Bosons with three-body repulsion on the pyrochlore lattice at filling 1

Each site of the infinite pyrochlore lattice (corner-sharing tetrahedra) holds any number of bosons, n = b†b. A site has 6 neighbours.
H = −Σ_⟨ij⟩ K_ij + Σ u_i, with K_ij = b_i†b_j + h.c. and u = 15n(n − 1) + 20n(n − 1)(n − 2).
Bound e, the lowest energy per site at mean density ⟨n⟩ = 1.

Bounds and percentage ranges are rounded outwards (lower ends down, upper ends up). Gaps and other percentages come from the printed numbers.

Anderson's bound writes H as a sum of overlapping cluster Hamiltonians h, each at least its lowest level. A chemical potential handles the density: replacing u by v = u − 2n shifts e by −2. Each h conserves N = Σ n, so small N can be diagonalized (levels at or near the minimum are rounded down, to certified floors). For the tail of large N, h is bounded by a sum of one-site floors, since ±K_ij ≤ n_i + n_j.
A bond has h = −K₁₂ + (1/6)(v₁ + v₂). On |1, 1⟩, |2, 0⟩ (symmetrized) it is [−2/3, −2; −2, 13/3]. For N = 0…2 the lowest levels are 0, −1.333, −1.3683. For whole n the floor is (10/3)n³ − 7.5n² + (17/6)n ≥ 3n − 13/3 on each end, so h ≥ 3N − 26/3, which is at least 0.3333 from N = 3 on. So e ≥ 2 + 3 × (−1.3683) ≥ −2.105.

For the star of bonds around a site, let h be 0.7u − 8.79n at the centre, plus the mean of 0.3u − 1.9n − 3K over its 6 neighbours. For N = 0…10 the lowest levels are 0, −8.963, −9.66, −10.249, −10.732, −11.104, −11.349, −11.4264, −10.853, −10.011, −8.948, and none is below −7.677 from there to N = 13. For whole n the floor is 14n³ − 31.5n² + 5.71n ≥ 8n − 19.79 on the centre and n³ − 2.25n² + (13/30)n ≥ 8n − 242/15 on each of 6 tips, so h ≥ 8N − 116.59, which is at least −4.59 from N = 14 on. The stars add up to H with u replaced by u − 10.69n, so e ≥ 10.69 − 11.4264 ≥ −0.737.

Trial states bound e from above. The best Gutzwiller product of one-site states that was found has probabilities P(0), P(1), … ≈ 0.037, 0.926, 0.037, <0.001, … with |⟨b⟩| = 0.45. From its unrounded amplitudes, on-site energy 1.118 and hopping −1.21 give e ≤ −0.092. Products of clusters of 2 sites, holding 1/6 of the bonds, give −0.136. Those of 3 sites, holding 1/3 of the bonds, give −0.190. Those of 4 sites, holding 1/2 of the bonds, give −0.261. A pair gas starts from n = 1 everywhere, with energy 0. Exciting a bond to (|2, 0⟩ + |0, 2⟩)/√2 costs Δ = 30, with matrix element τ = 2. Let ψ be the square root of a distribution that excites disjoint bonds with weight y² each, y = 0.064. As ψ ≥ 0 and no off-diagonal element of H is positive, other hops can be dropped, and a bond that is excited with probability w adds at most w(Δ − 2τ/y). The monomer–dimer recursion gives w ≥ 0.003920. With 3 bonds per site that adds at most −0.382, so e ≤ −0.382.

In the table, a cluster's bonds first have equal weights within a class, each with its share of its ends. Then each u, n and bond gets its own weight. The chemical potential is optimized for every entry. Sectors up to the listed N are certified one by one, on symmetric states, which hold the lowest level by Perron–Frobenius. A double star is a bond and every bond that touches it. A star's rim is the bonds among its tips. A 4-clique is four mutually bonded sites. An asterisk means that the tail's floor is reached, so a higher N could do better. Gaps from the reweighted bounds to −0.382 are relative to T = 0.735, the size of the retained hopping energy in the pair gas.
clusters | sites | N ≤ | states in the largest sector | e ≥ (equal) | e ≥ (reweighted) | gap | seconds
bonds | 2 | 24 | 13 | −2.105 | −2.105 | 234% | 0.06
triangles | 3 | 6 | 7 | −1.437 | −1.437 | 144% | 0.03
4-cliques | 4 | 8 | 15 | −1.131 | −1.131 | 102% | 0.04
stars | 7 | 13 | 298 | −0.822 | −0.737 | 48% | 0.4
stars with their rims | 7 | 13 | 973 | −0.921 | −0.737 | 48% | 0.9
double stars | 10 | 17 | 74047 | −0.757* | −0.677* | 40% | 99

For the double stars, leaving the weights of n, of u or of the bonds unoptimized gives −0.744, −0.751 or −0.695. With all weights free, also making equivalent sites agree on every P(n) up to n = 4 adds nothing visible. Thus −0.677 ≤ e ≤ −0.382, and the Gutzwiller bound is too high by 39% to 80% of T.

With the hopping scaled by s, using reweighted stars with their rims:
s | e ≥ | Gutzwiller e ≤ | its largest |⟨b⟩|
1/4 | −0.029 | 0.000 | 0
1/2 | −0.133 | 0.000 | 0
3/4 | −0.353 | 0.000 | 0
5/4 | −1.318 | −0.565 | 0.64
3/2 | −2.081 | −1.271 | 0.72
2 | −3.979 | −3.047 | 0.80
As e is concave in s, the true hopping energy at s = 1 is at least (−2.081 + 0.382)/0.5 = −3.398 and at most (−0.382 + 0.133)/0.5 = −0.498.